Inner projections for two particles on a sphere, with softened dipolar repulsion

Two spin-½ fermions on the surface of a sphere in ℝ³ have H = −½(∇₁² + ∇₂²) + V, with V = 8/(1 + r³) along the chord r, for unit radius. E is the second level of symmetry ³P°, whose states are functions of r times z₁ − z₂.

Bounds are rounded outwards (lower ones down, upper ones up). Gaps come from the printed numbers.

Write the state as f(r) times the free state with orbital momenta 0 and 1. On f, H = 1 + K + V, and means ⟨…⟩ have the weight r³ on [0, 2]. Here Krᵏ = ¼k(k + 4) rᵏ − k(k + 2) rᵏ⁻², so Kr² = −8 + 3r² and Kr³ = −15r + (21/4)r³. Its levels are 0, 3, 8, 15, … ⟨Krᵏ⟩ = 0 and ⟨r⟩ = 8/5 give ⟨r²⟩ = 8/3, ⟨r³⟩ = 32/7, ⟨r⁴⟩ = 8, ⟨r⁵⟩ = 128/9, ⟨r⁶⟩ = 128/5, ⟨r⁷⟩ = 512/11, ⟨r⁸⟩ = 256/3 and ⟨r⁹⟩ = 2048/13.

Schwarz's inequality gives V ≥ |g⟩⟨g|/⟨g²/V⟩ for any g. Choosing g = (K − ε)f makes this weaker repulsion solvable: it lifts as many of K's levels above ε as the quadratic form G = ⟨fg⟩ + ⟨g²/V⟩ has negative directions. Try f = 1 − (3/8)r², with Kf = 3 − (9/8)r² and 1/V = (1 + r³)/8:
⟨f²⟩ = ⟨1 − (3/4)r² + (9/64)r⁴⟩ = 1 − 2 + 9/8 = 1/8
⟨(1 + r³)f²⟩ = ⟨1 − (3/4)r² + r³ + (9/64)r⁴ − (3/4)r⁵ + (9/64)r⁷⟩ = 1063/1848.
So G = (1063/14784)(ε − 3)² − (1/8)(ε − 3), negative from 3.000 to 4.738. Hence E − 1 ≥ 4.738.

At ε = 5.657, one of two levels must be lifted:
f = 1 + 1.445r² − 1.019r³
g = −17.217 + 15.285r − 3.839365r² + 0.414733r³
⟨fg⟩ ≈ −1.91644
⟨g²/V⟩ ≈ 1.91621.
G ≈ −0.00023 < 0, so E − 1 ≥ 5.657. Bazley's projection on 2, 3, 4, 8 and 16 of K's eigenfunctions gives 5.312, 5.6588, 5.66683, 5.6671806 and 5.667186142.

Building f from the first n of 1, r², r³, …, with Rayleigh–Ritz in the same, encloses E − 1. Gaps are relative to V's shift of this level, about 2.67.
n | lower | upper | gap | time
3 | 5.657 | 5.671 | 0.52% | 10 ms
4 | 5.6648 | 5.6676 | 0.10% | 20 ms
6 | 5.667161 | 5.667188 | 0.0010% | 30 ms
8 | 5.66718589 | 5.66718616 | 1.0×10⁻⁵% | 40 ms
12 | 5.6671861421 | 5.6671861435 | 5.2×10⁻⁸% | 80 ms
So 6.6671861421 ≤ E ≤ 6.6671861435.